A quantum Hall bilayer at total filling 1/4 of a Landau level that is 75% n = 1 and 25% n = 0, with bare Coulomb repulsion

Spin-polarized electrons, half in each of two infinite planes, are confined to a Landau level that is 75% n = 1 and 25% n = 0, at total filling ν = 1/4, with no tunnelling. Lengths are in magnetic lengths ℓ, and energies in e²/ℓ. The pair potential is v(r) = 1/r, with transform v̂(k) = 2π/k. The level's form factor is F = 1 − (3/8)x, with x = k². Between the layers it is v_o = v(√(r² + d²)), for separations d = 0.5, 1.5 and 5. We bound ε, the least interaction energy per particle less the uniform mean field, in this projected model.

Bounds are rounded outwards: lower ones and their terms down, and upper ones (the trial states' energies) up. Gaps and percentages come from the printed numbers.

A particle has on average aₘ ≥ 0 partners of relative angular momentum m in its own layer, and bₘ ≥ 0 in the other. The guiding centres Rⱼ have three nonnegative structure factors s = ⟨|Σⱼσⱼ exp(ik·Rⱼ)|²⟩/N, averaged over angles. In s₊, σ = 1 and the mean density's peak is removed; in s₋, σ = ±1 by layer; and in sₓ, σ flips the layer. With [f] = ∫s f exp(−x/2) dx, x = k² and Laguerre's Lₘ(x),

aₘ = 1/4 − 2(−1)ᵐ + ([Lₘ]₊ + [Lₘ]₋)/2, bₘ = 1/4 + ([Lₘ]₊ − [Lₘ]₋)/2, [Lₘ]ₓ = (−1)ᵐ(2 − bₘ).

The last relation holds because swapping a pair's labels is, by the statistics, swapping its positions. Likewise aₘ = 0 for even m. With U_± = F²(v̂ ± v̂_o)/(8π), ε = ε₀ + ([U₊]₊ + [U₋]₋)/2, where ε₀ = −½∫(U₊ + U₋) exp(−x/2) dx = −0.42104, rounded down. Since s ≥ 0, any W ≤ U has [W] ≤ [U], and any Y ≥ 0 has [Y] ≥ 0. A certificate is a W whose moment the constraints bound from below. Interval arithmetic proves each inequality for all x > 0.

d = 0.5.
W₊ = 0.138L₀ + 0.066L₁ + 0.053L₂ + 0.0115L₃ = 0.2685 − 0.2065x + 0.0875x²/2 − 0.0115x³/6 ≤ U₊
W₋ = 0.052L₀ + 0.023L₁ + 0.024L₂ + 0.0035L₃ = 0.1025 − 0.0815x + 0.0345x²/2 − 0.0035x³/6 ≤ U₋
Y = 0.001L₀ ≥ 0

x | 0.5 | 1.2 | 2 | 4 | 6.8 | 8 | 15
U₊ | 0.3973 | 0.1090 | 0.0165 | 0.0427 | 0.2929 | 0.4395 | 1.580
W₊ | 0.1759 | 0.0804 | 0.0152 | 0.0198 | 0.2846 | 0.4352 | 0.5460
U₋ | 0.0695 | 0.0291 | 0.0056 | 0.0198 | 0.1678 | 0.2676 | 1.182
W₋ | 0.0660 | 0.0285 | 0.0038 | 0.0152 | 0.1625 | 0.2558 | 0.7925
Y | 0.0010 | 0.0010 | 0.0010 | 0.0010 | 0.0010 | 0.0010 | 0.0010

So [W₊]₊ + [W₋]₋ − [Y]ₓ = 0.324 − 0.537ν + 0.087b₀ + 0.089a₁ + 0.043b₁ + 0.029b₂ + 0.015a₃ + 0.008b₃, and ε ≥ −0.42104 + 0.09487 = −0.32617.

d = 1.5.
W₊ = 0.111L₀ + 0.0535L₁ + 0.043L₂ + 0.0095L₃ = 0.217 − 0.168x + 0.0715x²/2 − 0.0095x³/6 ≤ U₊
W₋ = 0.102L₀ + 0.0535L₁ + 0.043L₂ + 0.0095L₃ = 0.208 − 0.168x + 0.0715x²/2 − 0.0095x³/6 ≤ U₋
Y = 0.001L₀ ≥ 0

x | 0.5 | 1.2 | 1.9 | 4 | 7.2 | 7.4 | 10 | 15
U₊ | 0.3142 | 0.0824 | 0.0169 | 0.0328 | 0.2741 | 0.2944 | 0.6031 | 1.385
W₊ | 0.1417 | 0.0641 | 0.0160 | 0.0157 | 0.2697 | 0.2899 | 0.5287 | 0.3970
U₋ | 0.1526 | 0.0557 | 0.0131 | 0.0297 | 0.2644 | 0.2847 | 0.5927 | 1.377
W₋ | 0.1327 | 0.0551 | 0.0070 | 0.0067 | 0.2607 | 0.2809 | 0.5197 | 0.3880
Y | 0.0010 | 0.0010 | 0.0010 | 0.0010 | 0.0010 | 0.0010 | 0.0010 | 0.0010

So [W₊]₊ + [W₋]₋ − [Y]ₓ = 0.344 − 0.434ν + 0.01b₀ + 0.107a₁ + 0.019a₃, and ε ≥ −0.42104 + 0.11775 = −0.30329.

d = 5.
W₊ = 0.148L₀ + 0.08L₁ + 0.062L₂ + 0.022L₃ + 0.008L₄ + 0.003L₅ = 0.323 − 0.317x + 0.206x²/2 − 0.084x³/6 + 0.023x⁴/24 − 0.003x⁵/120 ≤ U₊
W₋ = W₊ ≤ U₋
Y = 0.001L₀ ≥ 0

x | 0.5 | 1.2 | 2.6 | 5 | 7 | 9.4 | 12.8 | 13.3
U₊ | 0.2402 | 0.0693 | 0.0001 | 0.0856 | 0.2495 | 0.5199 | 1.009 | 1.090
W₊ | 0.1886 | 0.0687 | −0.0102 | 0.0838 | 0.2298 | 0.4635 | 0.9159 | 0.9720
U₋ | 0.2266 | 0.0687 | 0.0001 | 0.0856 | 0.2495 | 0.5199 | 1.009 | 1.090
Y | 0.0010 | 0.0010 | 0.0010 | 0.0010 | 0.0010 | 0.0010 | 0.0010 | 0.0010

So [W₊]₊ + [W₋]₋ − [Y]ₓ = 0.45 − 0.646ν + 0.001b₀ + 0.16a₁ + 0.044a₃ + 0.006a₅, and ε ≥ −0.42104 + 0.14425 = −0.27679.

Upper bounds come from Hartree–Fock states. In a coherent one every electron is in the layers' even superposition, and in a staggered one each layer has its own shifted copy of the pattern.

State | d = 0.5 | d = 1.5 | d = 5
coherent uniform occupation | −0.0915 | −0.0787 | −0.0641
coherent stripes | −0.2544 (period 4.9) | −0.2245 (period 5) | −0.1803 (period 4.9)
coherent triangular Wigner crystal | −0.2881 | −0.2527 | −0.2018
coherent triangular crystal of 2-particle bubbles | −0.2380 | −0.2144 | −0.1716
coherent triangular crystal of 3-particle bubbles | −0.1782 | −0.1670 | −0.1374
staggered stripes | −0.2502 (period 9.4) | −0.2218 (period 7.6) | −0.2130 (period 6.1)
staggered triangular Wigner crystal | −0.2743 | −0.2608 | −0.2528
staggered square Wigner crystal | −0.2881 | −0.2664 | −0.2512
staggered square crystal of 2-particle bubbles | −0.2228 | −0.1854 | −0.1395

Optimized lower bounds follow, first from the pair constraints up to a given m, and last with one group of them left out.

Constraints | d = 0.5 | d = 1.5 | d = 5 | Time
s ≥ 0 alone | −0.4211 | −0.4211 | −0.4211 | –
m ≤ 1 | −0.4168 | −0.4153 | −0.4152 | 0.1 s
m ≤ 3 | −0.3227 | −0.3004 | −0.2948 | 0.1 s
m ≤ 5 | −0.3159 | −0.2858 | −0.2730 | 0.2 s
m ≤ 7 | −0.3155 | −0.2829 | −0.2651 | 0.2 s
m ≤ 11 | −0.3154 | −0.2825 | −0.2611 | 0.4 s
m ≤ 15 | −0.3151 | −0.2824 | −0.2610 | 0.5 s
m ≤ 19 | −0.3150 | −0.2821 | −0.2609 | 0.9 s
m ≤ 19 without the statistics' zeros | −0.3150 | −0.2822 | −0.2609 | –
m ≤ 18 without aₘ ≥ 0 | −0.3698 | −0.3678 | −0.3675 | –
m ≤ 19 without bₘ ≥ 0 | −0.3410 | −0.2873 | −0.2613 | –
m ≤ 19 without sₓ ≥ 0 | −0.3150 | −0.2821 | −0.2609 | –

With gaps relative to the best trial energy:
At d = 0.5, −0.3150 ≤ ε ≤ −0.2881 (9.3%).
At d = 1.5, −0.2821 ≤ ε ≤ −0.2664 (5.9%).
At d = 5, −0.2609 ≤ ε ≤ −0.2528 (3.2%).

The first amplitudes at the relaxations' optima are uncertified, and 0 means under 0.0005.

m | 0 | 1 | 2 | 3 | 4 | 5 | 6 | 7
pseudopotential Vₘ in a layer | 0.647 | 0.469 | 0.409 | 0.304 | 0.258 | 0.228 | 0.207 | 0.191
d = 0.5, Vₘ across | 0.534 | 0.419 | 0.355 | 0.293 | 0.253 | 0.226 | 0.206 | 0.190
d = 0.5, aₘ | 0 | 0 | 0 | 0 | 0 | 0 | 0 | 1.37
d = 0.5, bₘ | 0 | 0 | 0 | 0 | 0 | 0 | 1.32 | 3.33
d = 1.5, Vₘ across | 0.385 | 0.329 | 0.288 | 0.256 | 0.230 | 0.210 | 0.194 | 0.182
d = 1.5, aₘ | 0 | 0 | 0 | 0 | 0 | 0 | 0 | 0
d = 1.5, bₘ | 0 | 0 | 0 | 0 | 0 | 0 | 3.66 | 0.69
d = 5, Vₘ across | 0.179 | 0.170 | 0.162 | 0.155 | 0.149 | 0.143 | 0.138 | 0.133
d = 5, aₘ | 0 | 0 | 0 | 0 | 0 | 0 | 0 | 0
d = 5, bₘ | 0 | 0 | 0 | 0 | 2.11 | 0.58 | 0 | 0